Borromean windows of AABC and its parts, in Yukawa wells

Particles move in the three-dimensional continuum at zero total momentum, with H = Σkᵢpᵢ² + gΣxᵢⱼ v(rᵢⱼ), p = −i∇ and v(r) = −exp(−r)/r. Here k = ħ²/2m is 1/2 for A, 1 for B and 1/10 for C, and x is 0.53 for AA, 1 for AB, 0.34 for AC and 0.37 for BC. Like particles are bosons. For AAB, AAC, ABC and AABC, numbered as written, bound the critical g above which H has negative spectrum. Which can be bound while none of their parts is?

Bounds are rounded outwards (lower ones down, upper ones up), which can only narrow a proved window. The table's ratios come from the printed bounds, and are also rounded outwards.

Counting nodes at zero energy shows that p² + gv first binds at g₀ ∈ [1.6798, 1.6799]. So a pair binds at g₀(kᵢ + kⱼ)/x, which is in [3.169, 3.170] for AA, [2.519, 2.520] for AB, [2.964, 2.965] for AC and [4.994, 4.995] for BC.
If the kinetic energy T is at least Σaᵢⱼpᵢⱼ², with each pᵢⱼ conjugate to rᵢⱼ, then H ≥ 0 for g ≤ g₀ min(a/x). The naive shares (kᵢ + kⱼ)/(number of bodies − 1) drop each pair's overall motion, and Hall and Post's (kᵢ + kⱼ)(mᵢ + mⱼ)/Σm do not. Better still, take a simplex with squared edges Dᵢⱼ, put (Dⱼₗ − Dᵢₗ)/2Dᵢⱼ of each spectator's pₗ into pᵢⱼ, match T whenever pᵢ = −pⱼ and the rest vanish, and tune D until a is nearly proportional to x. Shares and their equations are exact rationals, used unrounded, and decimals of a/x are rounded down. In the other direction, a trial state has negative energy above g = ⟨T⟩/⟨−Σxv⟩.

AAB. For AA and AB, the naive a/x = (0.9433, 3/4) gives 1.259, and Hall and Post's (1.509, 9/10) gives 1.511. Edges D₁₂ = 11 and D₁₃ = 12 give p₁₂ = (p₁ − p₂)/2 and p₁₃ = (p₁ − p₃)/2 + (1/24)p₂. Matching needs
a₁₂ + (121/288) a₁₃ = 1
(1/4) a₁₂ + (745/576) a₁₃ = 3/2
so T = (764/1369) p₁₂² + (1440/1369) (p₁₃² + p₂₃²). Now a/x ≥ (1.052, 1.051), and nothing binds up to 1.765. A Gaussian with ⟨r²⟩ ≈ (3.80, 4.12) has ⟨T⟩ ≤ 1.479 and ⟨Σxv⟩ ≤ −0.5186, so its energy is negative from g = 2.852.

AAC. For AA and AC, the naive a/x = (0.9433, 15/17) gives 1.482, and Hall and Post's (0.5390, 1.512) gives only 0.905. Edges D₁₂ = 30 and D₁₃ = 22 give p₁₂ = (p₁ − p₂)/2 and p₁₃ = (p₁ − p₃)/2 − (2/11)p₂. Matching needs
a₁₂ + 0.9298 a₁₃ ≈ 1
(1/4) a₁₂ + 1.1012 a₁₃ ≈ 0.6
so T ≈ 0.6254 p₁₂² + 0.4029 (p₁₃² + p₂₃²). Now a/x ≥ (1.180, 1.184), and nothing binds up to 1.982. A Gaussian with ⟨r²⟩ ≈ (4.86, 3.63) has ⟨T⟩ ≤ 0.7886 and ⟨Σxv⟩ ≤ −0.2454, so its energy is negative from g = 3.214.

ABC. For AB, AC and BC, the naive a/x = (3/4, 15/17, 55/37) gives 1.259, and Hall and Post's (9/26, 1.628, 2.515) gives only 0.581. Edges D₁₂ = 48, D₁₃ = 33 and D₂₃ = 49 give p₁₂ = (p₁ − p₂)/2 + (1/6)p₃, p₁₃ = (p₁ − p₃)/2 + (1/66)p₂ and p₂₃ = (p₂ − p₃)/2 − (15/98)p₁. Matching needs
a₁₂ + 0.2351 a₁₃ + 0.4265 a₂₃ ≈ 1.5
(1/9) a₁₂ + a₁₃ + 0.1204 a₂₃ ≈ 0.6
(4/9) a₁₂ + 0.2654 a₁₃ + a₂₃ ≈ 1.1
so T ≈ 1.210 p₁₂² + 0.4110 p₁₃² + 0.4531 p₂₃². Now a/x ≥ (1.210, 1.208, 1.224), and nothing binds up to 2.029. A Gaussian with ⟨r²⟩ ≈ (4.36, 3.16, 4.53) has ⟨T⟩ ≤ 1.144 and ⟨Σxv⟩ ≤ −0.3470, so its energy is negative from g = 3.297.

AABC. For AA, AB, AC and BC, the naive a/x = (0.6289, 1/2, 10/17, 0.9909) gives 0.839, and Hall and Post's (0.5031, 3/10, 24/17, 2.180) gives only 0.503. Edges D₁₂ = 61, D₁₃ = 72, D₁₄ = 48 and D₃₄ = 66 give p₁₂ = (p₁ − p₂)/2, p₁₃ = (p₁ − p₃)/2 + (11/144)p₂ + (1/8)p₄, p₁₄ = (p₁ − p₄)/2 − (13/96)p₂ − (1/16)p₃ and p₃₄ = (p₃ − p₄)/2 − (2/11)(p₁ + p₂). Matching needs
a₁₂ + 0.3589 a₁₃ + 0.8075 a₁₄ ≈ 1
(1/4) a₁₂ + 1.3322 a₁₃ + 0.3217 a₁₄ + 0.4649 a₃₄ ≈ 1.5
(1/4) a₁₂ + 0.1430 a₁₃ + 1.1329 a₁₄ + 0.1012 a₃₄ ≈ 0.6
(25/32) a₁₃ + 0.3828 a₁₄ + a₃₄ ≈ 1.1
so T ≈ 0.4555 p₁₂² + 0.8593 (p₁₃² + p₂₃²) + 0.2923 (p₁₄² + p₂₄²) + 0.3167 p₃₄². Now a/x ≥ (0.8595, 0.8593, 0.8597, 0.8560), and nothing binds up to 1.437. A Gaussian with ⟨r²⟩ ≈ (3.94, 4.55, 3.16, 4.23) has ⟨T⟩ ≤ 1.695 and ⟨Σxv⟩ ≤ −0.7262, so its energy is negative from g = 2.335.

Sums of correlated Gaussians (their number and time in brackets) give upper bounds. The last column is the critical g relative to the g at which one of the cluster's pairs first binds, so it is at most 1.
cluster | critical g ≥ | ≤, small basis | ≤, large basis | ratio
AAB | 1.765 | 2.174 (8, 0.1 s) | 2.143 (32, 1.5 s) | [0.700, 0.851]
AAC | 1.982 | 2.456 (8, 0.1 s) | 2.421 (32, 1.3 s) | [0.668, 0.817]
ABC | 2.029 | 2.500 (8, 0.1 s) | 2.424 (32, 0.6 s) | [0.805, 0.963]
AABC | 1.437 | 1.914 (10, 0.2 s) | 1.880 (48, 5.8 s) | [0.570, 0.747]
AAB is bound with no bound part for 2.143 < g ≤ 2.519. AAC is bound with no bound part for 2.421 < g ≤ 2.964. ABC is bound with no bound part for 2.424 < g ≤ 2.519. AABC has negative spectrum before any pair does, but AAB is only excluded up to 1.765, so which of them binds first is undecided.